14 neutrons in the 0k17/2 shell with a Gaussian force: bounds on the lowest I = 2 level

14 neutrons occupy one j = 17/2 orbit, a finite basis of 18 states. In MeV,
H = −2 n₀ − 0.92 n₂ − 0.48 n₄ − 0.33 n₆ − 0.26 n₈ − 0.22 n₁₀ − 0.19 n₁₂ − 0.17 n₁₄ − 0.14 n₁₆,
where n_J counts the pairs of angular momentum J = 0, 2, …, 16. The pair energies come, scaled and rounded, from an attraction ∝ exp(−r²/μ²) that is the same in all partial waves, with μ = 0.5 in units of the oscillator length. Bound E, the lowest of the five levels with total spin I = 2.

Bounds are rounded outwards (lower ones down, upper ones up), and the certificate's collected terms down. Gaps and percentages come from the printed numbers.

⟨H⟩ depends only on the mean n_J ≥ 0, so minimizing it under any conditions that every state obeys bounds E from below. There are 14·13/2 = 91 pairs, so E ≥ 91·(−2) = −182. Written as a sum over pairs, I² fixes X = 6 n₂ + 20 n₄ + 42 n₆ + 72 n₈ + 110 n₁₀ + 156 n₁₂ + 210 n₁₄ + 272 n₁₆ at I(I + 1) + 14·12·j(j + 1) = 6 + 13566 = 13572. These sum rules give −89.192, at n₀ ≈ 41.10 and n₁₆ ≈ 49.90.

The square of the rank-k multipole operator (k = 2, …, 17) can't be negative. Recoupled into pairs, it is G_k = 14 + 2 Σ R_k(J) n_J ≥ 0, with R_k(J) = −18{17/2 17/2 J; 17/2 17/2 k} (a 6j symbol). The four holes form pairs too. In a channel of w = 2J + 1 states, reordering the operators counts h_J = n_J + w(1 − 2·14/18) ≥ 0 of them, so n₀ ≥ 5/9, n₂ ≥ 25/9, n₄ ≥ 5, n₆ ≥ 65/9, n₈ ≥ 85/9, n₁₀ ≥ 35/3, n₁₂ ≥ 125/9, n₁₄ ≥ 145/9 and n₁₆ ≥ 55/3. With v particles unpaired (the seniority), the quasi-spin Casimir gives n₀ = (14 − v)(6 − v)/36. The levels divide into 1 with v = 2 and 4 with v = 4, so n₀ ≤ 4/3.

Of these 26 inequalities the minimum violates 16. Each step imposes the violated one that raises the bound most. Only the closest runners-up are named, and bounds come from the unrounded minima.
1. G₁₇ ≈ 14 − 2 n₀ − 1.4316 n₂ − 0.6507 n₄ − 0.1839 n₆ − 0.0311 n₈ − 0.003 n₁₀ − 0.0001 n₁₂ − 3×10⁻⁶ n₁₄ − 2×10⁻⁸ n₁₆ is −68.2 there. Imposing G₁₇ ≥ 0 gives E ≥ −30.210, at n₀ ≈ 6.939, n₁₀ ≈ 40.807 and n₁₄ ≈ 43.253. In its place, G₇ (which was −91) would give −43.740, G₃ (which was −89) would give −46.671 and n₀ ≤ 4/3 would give −46.940.
2. Imposing n₀ ≤ 4/3 gives E ≥ −26.017, at n₀ = 4/3, n₂ ≈ 6.94, n₈ ≈ 44.85 and n₁₆ ≈ 37.87. In its place, n₄ ≥ 5 would give −28.494, n₂ ≥ 25/9 would give −28.584 and G₁₅ (which was −7.2) would give −29.416.
3. Imposing n₄ ≥ 5 gives E ≥ −25.597, at n₀ = 4/3, n₂ ≈ 4.74, n₄ = 5, n₈ ≈ 41.48 and n₁₆ ≈ 38.44. In its place, G₁₅ (which was −15) would give −25.771.
4. G₇ ≈ 14 − 2 n₀ − 0.2706 n₂ + 0.8762 n₄ − 0.1587 n₆ − 0.5775 n₈ + 0.556 n₁₀ − 0.1241 n₁₂ − 0.1484 n₁₄ − 0.4522 n₁₆ is −26.9 there. Imposing G₇ ≥ 0 gives E ≥ −25.421, at n₀ = 4/3, n₂ ≈ 5.13, n₄ = 5, n₈ ≈ 21.42, n₁₀ ≈ 24.13 and n₁₆ ≈ 33.99. In its place, n₁₂ ≥ 125/9 would give −25.436.
5. Imposing n₁₂ ≥ 125/9 gives E ≥ −25.297, at n₀ = 4/3, n₂ ≈ 5.23, n₄ = 5, n₈ ≈ 17.33, n₁₀ ≈ 19.08, n₁₂ = 125/9 and n₁₆ ≈ 29.15. In its place, n₆ ≥ 65/9 would give −25.339.
6. Imposing n₆ ≥ 65/9 gives E ≥ −25.214, at n₀ = 4/3, n₂ ≈ 4.42, n₄ = 5, n₆ = 65/9, n₈ ≈ 12.20, n₁₀ ≈ 16.49, n₁₂ = 125/9 and n₁₆ ≈ 30.45. In its place, G₁₄ (which was −8.6) would give −25.267.
7. G₅ ≈ 14 − 2 n₀ − 0.983 n₂ + 0.4206 n₄ + 0.8345 n₆ + 0.0042 n₈ − 0.7209 n₁₀ − 0.0181 n₁₂ + 0.707 n₁₄ − 0.9303 n₁₆ is −25.3 there. Imposing G₅ ≥ 0 gives E ≥ −25.203, at n₀ = 4/3, n₂ ≈ 4.45, n₄ = 5, n₆ = 65/9, n₈ ≈ 11.16, n₁₀ ≈ 11.32, n₁₂ = 125/9, n₁₄ ≈ 16.70 and n₁₆ ≈ 19.92. In its place, n₁₄ ≥ 145/9 would give −25.204.
8. G₃ = 14 − (9044 n₀ + 7091 n₂ + 3241 n₄ − 994 n₆ − 3766 n₈ − 3595 n₁₀ − 329 n₁₂ + 3640 n₁₄ + 1904 n₁₆)/4522 is −0.167 there. Imposing G₃ ≥ 0 gives E ≥ −25.173, at n₀ = 4/3, n₂ ≈ 4.40, n₄ = 5, n₆ = 65/9, n₈ ≈ 11.22, n₁₀ ≈ 11.34, n₁₂ = 125/9, n₁₄ ≈ 16.67 and n₁₆ ≈ 19.93. In its place, n₁₀ ≥ 35/3 would give −25.200.
9. Imposing n₁₀ ≥ 35/3 gives E ≥ −25.161, at n₀ = 4/3, n₂ ≈ 4.39, n₄ = 5, n₆ = 65/9, n₈ ≈ 10.93, n₁₀ = 35/3, n₁₂ = 125/9, n₁₄ ≈ 16.79 and n₁₆ ≈ 19.78.
Now all 26 hold, and G₁₇ and G₇ are no longer tight. For a certificate, subtract the conditions with rounded multipliers, collect terms, and give all 91 pairs the lowest coefficient:
H ≥ H − 0.88653 (4/3 − n₀) − 0.11655 h₄ − 0.021276 h₁₂ − 0.014227 h₆ − 0.10421 G₅ − 0.17245 G₃ − 0.039695 h₁₀ − 0.0021681 (X − 13572)
≥ 25.81428 − 0.56015 n₀ − 0.56016 n₂ − 0.56015 n₄ − 0.56016 n₆ − 0.56016 n₈ − 0.56017 n₁₀ − 0.56016 n₁₂ − 0.56016 n₁₄ − 0.56017 n₁₆
≥ 25.81428 − 91·0.56017 ≥ −25.162. The unrounded certificate, which isn't printed, proves the stronger −25.161.
Leaving out one group at a time, the linear program falls to −25.992 without seniority, to −25.957 without the odd-rank G_k and to −25.454 without the hole pairs, and can spare the even-rank G_k.

Trial states in this sector bound E from above. The one of seniority 2, with n_J ≈ 1.33, 3.79, 5.47, 7.77, 9.96, 12.10, 14.28, 16.70, 19.60, gives E ≤ −24.891. One of greatest G₂, with n_J ≈ 1.05, 3.51, 6.12, 8.52, 9.78, 11.69, 13.89, 16.11, 20.33, gives E ≤ −24.418. The best I = 2 vector in 123 determinants (50 ms), with n_J ≈ 1.33, 3.81, 5.43, 7.73, 9.96, 12.13, 14.33, 16.74, 19.54, gives E ≤ −24.892. The best vector's excess of 0.270 MeV over −25.162 comes from the certificate's terms (multiplier times value in the unrounded state), led by 0.10421·1.02 for G₅ (39%), 0.17245·0.433 for G₃ (28%), 0.11655·0.434 for h₄ (19%), 0.039695·0.460 for h₁₀ (7%) and 0.021276·0.436 for h₁₂ (3%).

For O of the form a†a†a† (T1) or a†a†a (T2), the three-body terms of O†O + OO† ≥ 0 cancel, which leaves 46 matrix conditions on the n_J, of size ≤ 9. Step 9 violates 20, above all T2 at rank 11/2. That one implies −92 n₀ − 79 n₂ + 66 n₄ + 89 n₆ − 12 n₈ − 28 n₁₀ + 4 n₁₂ + 57 n₁₄ − 56 n₁₆ ≥ 0, where step 9 has −50, and this cut alone gives −25.142. With all 46, a minimum (uncertified) has n_J ≈ 1.33, 4.05, 5.06, 7.80, 10.03, 12.20, 14.17, 16.84, 19.52.
conditions | E ≥ | gap | time
sum rules | −89.192 | 3274% | <1 ms
linear program | −25.161 | 14% | 3 ms
+ T1 | −25.161 | 14% | 30 ms
+ T2 | −24.978 | 4.4% | 90 ms
Gaps to the upper bound are shares of the 1.964 MeV of binding below −22.928, the mean energy of all states. So −24.978 ≤ E ≤ −24.892 MeV, with the lower bound from the T2 row, whose own certificate isn't printed.

Nearby spins have these numbers of levels, two lower bounds and upper bound.
I | levels | linear program | + T1, T2 | E ≤
0 | 3 | −26.01 | −25.99 | −25.98
2 | 5 | −25.17 | −24.98 | −24.89
3 | 2 | −24.46 | −24.18 | −23.57
4 | 7 | −25.13 | −24.96 | −24.48
5 | 4 | −24.42 | −24.15 | −23.59
6 | 8 | −25.09 | −24.92 | −24.32
7 | 5 | −24.37 | −24.10 | −23.48
8 | 9 | −25.02 | −24.85 | −24.24
The ground state lies at or below −25.98. Run on all 27 possible spins, listed or not, the linear program proves that it has I = 0, the least bound among the rest being −25.17 at I = 2.